A strict-correlation bound on the ground state of three electrons hopping on 10 sites of a triangular lattice

A finite lattice model has three spin-polarized electrons, at most one per site. Along two unit vectors at 60°, the sites are A (2,0), B (0,1), C (1,1), D (2,1), E (0,2), F (1,2), G (2,2), H (3,2), J (0,3), K (0,4):

     A
  B C D
   E F G H
    J
     K

The Coulomb pair energy 120/r is rounded to w = 120, 69, 60, 45, 40, 35, 33 at squared distances r² = 1, 3, 4, 7, 9, 12, 13. With n_i counting the particles on site i, the Hamiltonian is Ĥ = T + W, where W is the total repulsion and T hops with amplitude −t = −20 along the bonds AC, AD, BC, BE, CD, CE, CF, DF, DG, EF, EJ, FG, FJ, GH, JK. E₀ is its lowest eigenvalue.

Bounds are rounded outwards (lower ones down, upper ones up). Gaps come from the printed numbers.

The pair energies are
   B   C   D   E   F   G   H   J   K
A 69 120 120  60  69  60  45  45  35
B    120  60 120  69  45  33  60  40
C        120 120 120  69  45  69  45
D             69 120 120  69  60  45
E                120  60  40 120  60
F                    120  60 120  69
G                        120  69  60
H                             45  45
J                                120

Upper bounds. Without hopping, the best configuration (list of occupied sites) is BHK, with repulsion 33 + 40 + 45 = 118, so E₀ ≤ 118. A trial vector from diagonalizing 120 states gives E₀ ≤ 49.80, with ⟨n⟩ = A 0.21, B 0.24, C 0.31, D 0.12, E 0.15, F 0.08, G 0.20, H 0.76, J 0.29, K 0.64. Gaps are relative to the 68.20 that hopping gains.

Lower bounds. For any potential u, Ĥ = (T + Σ u_i n_i) + (W − Σ u_i n_i). The first part describes free fermions, and is at least the sum of its lowest filled levels, which are rounded down here. The second is classical, and is at least its minimum over the 120 configurations.
1. Take u = 0. The filled levels sum to −73.59 − 32.37 − 25.90 = −131.86. The classical minimum is 118, at BHK. So E₀ ≥ −13.86 (gap 93%).
2. Take the mean field of the trial occupations, Σ_{j≠i} w_ij ⟨n_j⟩, rounded and shifted: u = (48, 43, 77, 103, 96, 133, 111, 0, 89, 16). The filled levels sum to −3.93 + 7.77 + 13.11 = 16.95. The classical minimum is 180 − 255 = −75, at AEG. So E₀ ≥ −58.05 (gap 158%).
3. Maximize over u, which is Kohn–Sham theory with the strictly correlated functional, and round: u = (9, 4, 33, 39, 33, 59, 39, 0, 27, 3). The filled levels sum to −40.73 − 12.01 − 9.88 = −62.62. The classical minimum is 180 − 81 = 99, at AEG (tied with 9 others). So E₀ ≥ 36.38 (gap 20%).

Before u is rounded, mixtures of the free ground states and of the classical minima share one density, A 0.24, B 0.30, C 0.28, D 0.18, E 0.21, F 0.12, G 0.21, H 0.60, J 0.31, K 0.53 (uncertified; rounding makes them total 2.98). The determinant of the filled levels is itself a trial state, with energy at most 57.7. The gap of 13.42 has two sources: the trial vector lies 3.51 above step 3's sum of levels and 9.91 above its classical minimum. Eight of the vector's likeliest configurations are
configuration | repulsion W | Σu | W − Σu above its minimum | probability
CHK | 45 + 45 + 45 = 135 | 36 | 0 | 0.158
BHK | 33 + 40 + 45 = 118 | 7 | 12 | 0.098
CHJ | 45 + 69 + 45 = 159 | 60 | 0 | 0.076
AHK | 45 + 35 + 45 = 125 | 12 | 14 | 0.069
EHK | 40 + 60 + 45 = 145 | 36 | 10 | 0.064
AHJ | 45 + 45 + 45 = 135 | 36 | 0 | 0.061
BHJ | 33 + 60 + 45 = 138 | 31 | 8 | 0.045
DHK | 69 + 45 + 45 = 159 | 42 | 18 | 0.043

Changing the hopping, with u optimized anew and each gap relative to that hopping's gain:
t | E₀ ≥, with u = 0 | E₀ ≥, best u | E₀ ≤ | gap
2 | 104.8 | 117.126 | 117.229 | 13%
8 | 65.2 | 100.01 | 104.06 | 29%
20 | −13.9 | 36.38 | 49.80 | 20%
80 | −409.4 | −343.57 | −315.16 | 6.6%
200 | −1200.5 | −1128.73 | −1097.00 | 2.6%